Ground-state phase diagram of the 4-state Potts model on the stuffed kagome lattice

The infinite stuffed kagome lattice consists of the integer points (x, y), of type A where x and y are both even and B elsewhere, with metric R² = x² + xy + y². Each site has one of 4 colours s, and H = Σ J δ(sᵢ, sⱼ), counting each pair once, with couplings labelled by symmetry class.

class | R² | example | pairs per site
1 | 1 | (0,0) to (1,0), A–B | 3/2
1′ | 1 | (1,0) to (0,1), B–B | 3/2
3 | 4 | (0,1) to (2,1), B–B, ends share no class-1 neighbours | 3/2

Bound the ground-state energy per site, E₀, for all real J₁, J₁′ and J₃.

With spatial averages P = ⟨δ(sᵢ, sⱼ)⟩, the energy per site is E = (3/2)J₁P₁ + (3/2)J₁′P₁′ + (3/2)J₃P₃. An inequality that holds in every state of a small cluster can be averaged over all the cluster's symmetry images. That makes it a linear constraint on these moments in any configuration, periodic or not. Below, a, b, c, … are the values on a cluster's sites, in order, and brackets give the classes of their pairs.

On the equilateral triangle a (0,0), b (1,0), c (0,1) [ab, ac in class 1; bc in 1′], weights −1, 1, 1 give ⟨Σ N²⟩ = 3 − 4P₁ + 2P₁′ ≥ 1, or L₁ = 1 − 2P₁ + P₁′ ≥ 0. Here N is the total weight of the sites of one colour, and 4 integers with a given sum have the least Σ N² when as equal as possible.
On the straight row a (0,1), b (1,1), c (2,1) [ab, bc in 1′; ac in 3], weights 1, −1, 1 give ⟨Σ N²⟩ = 3 − 4P₁′ + 2P₃ ≥ 1, or L₂ = 1 − 2P₁′ + P₃ ≥ 0.
On a (0,0), b (1,0), c (−1,1), d (0,1), e (1,1), with [ab] for δ(a, b), add these lines, whose means follow the arrows:
  −([ab] + [ac] + [ad]) → −3P₁
  [bd] + [be] + [de] → 3P₁′
  −[ce] → −P₃
Over 4⁵ states the least sum is −2, so L₃ = 2 − 3P₁ + 3P₁′ − P₃ ≥ 0.
On a cluster of 9 sites, optimized weights (not listed), checked on all 4⁹ states, give L₄ = 15 − 28P₁ + 20P₁′ − 3P₃ ≥ 0.

These, with the obvious P₁ ≥ 0, P₁′ ≥ 0, P₃ ≥ 0 and 1 − P₃ ≥ 0, enclose a polytope with 11 vertices. As E is linear, its least value at a vertex bounds E₀ from below.

vertex | k with Lₖ = 0 | P₁ | P₁′ | P₃ | E
I | 1, 2 | 1 | 1 | 1 | (3J₁ + 3J₁′ + 3J₃)/2
II | 1, 3, 4 | 2/3 | 1/3 | 1 | (2J₁ + J₁′ + 3J₃)/2
III | 3 | 1/3 | 0 | 1 | (J₁ + 3J₃)/2
IV | 2 | 0 | 1 | 1 | (3J₁′ + 3J₃)/2
V | – | 0 | 0 | 1 | 3J₃/2
VI | 1 | 1/2 | 0 | 0 | 3J₁/4
VII | 2 | 0 | 1/2 | 0 | 3J₁′/4
VIII | – | 0 | 0 | 0 | 0
IX | 1, 2 | 3/4 | 1/2 | 0 | (9J₁ + 6J₁′)/8
X | 1, 4 | 1/2 | 0 | 1/3 | (3J₁ + 2J₃)/4
XI | 3, 4 | 9/19 | 0 | 11/19 | (27J₁ + 33J₃)/38

Periodic structures realize these:
I: colour 1 everywhere.
II: colour 1 at (1,1); otherwise colour 2, with periods (2,0), (0,2) (4-site cell).
III: colour 1 at (1,0); colour 2 at (0,1); otherwise colour 3, with periods (2,0), (0,2) (4-site cell).
IV: colour 1 on type A and colour 2 on type B.
V: colour 1 at (0,1); colour 2 at (1,0); colour 3 at (0,0); otherwise colour 4, with periods (2,0), (0,2) (4-site cell).
VI: colour 1 at (3,1); colour 2 at (0,1), (1,2); colour 3 at (0,0), (1,0), (2,1), (1,3); otherwise colour 4, with periods (2,2), (−2,4) (12-site √3×√3 cell).
VII: colour 1 at (3,0), (0,1), (1,3); colour 2 at (1,0), (3,1), (0,3); colour 3 at (1,1), (2,1), (1,2); otherwise colour 4, with periods (2,2), (−2,4) (12-site √3×√3 cell).
VIII: colour 1 at (0,3); colour 2 at (0,0), (3,0), (1,1); colour 3 at (1,0), (2,1), (0,2), (1,3); otherwise colour 4, with periods (2,2), (−2,4) (12-site √3×√3 cell).
IX: colour 1 at (0,0), (1,0), (3,0), (0,1), (3,1), (0,3), (1,3); otherwise colour 2, with periods (4,0), (0,4) (16-site 2×2 cell).
X: colour 1 at (3,0), (0,1), (1,2), (0,5); colour 2 at (0,0), (1,0), (2,0), (2,1), (1,3), (1,5); otherwise colour 3, with periods (2,2), (4,−4) (16-site cell).

No structure was found for XI, so the bounds do not meet everywhere. At J₁ = −4, J₁′ = 4, J₃ = −1, for example, XI and III give −141/38 ≤ E₀ ≤ −7/2, a gap of 2.6% of the range of the realized vertices' energies, −7/2 to 9/2. A realized vertex is a ground state wherever no adjacent vertex (in brackets) is lower, for example:
IV: J₁ ≥ 0 (I), J₁′ ≤ 0 (V), J₁′ + 2J₃ ≤ 0 (VII).
V: J₁ ≥ 0 (III), J₁′ ≥ 0 (IV), J₃ ≤ 0 (VIII).
VI: J₁ ≤ 0 (VIII), J₁ + 2J₁′ ≥ 0 (IX), J₃ ≥ 0 (X).
VII: J₁′ + 2J₃ ≥ 0 (IV), J₁′ ≤ 0 (VIII), J₁ ≥ 0 (IX).
VIII: J₃ ≥ 0 (V), J₁ ≥ 0 (VI), J₁′ ≥ 0 (VII).
IX: J₁ + 2J₁′ + 4J₃ ≥ 0 (I), J₁ + 2J₁′ ≤ 0 (VI), J₁ ≤ 0 (VII).
X: J₁ + 2J₁′ + 4J₃ ≥ 0 (II), J₃ ≤ 0 (VI), 28J₃ ≥ 3J₁ (XI).

The last table starts from the box in which each moment has its own range, and admits the Lₖ by cluster size. It counts the region's vertices and those that a structure realizes. The searches whose results were kept took 0.3 s.

inequalities | vertices | realized | relative volume
none | 8 | 4 | 1.94
up to 3 sites | 8 | 7 | 1.01
up to 5 sites | 10 | 9 | 1.0005
up to 9 sites | 11 | 10 | 1.0000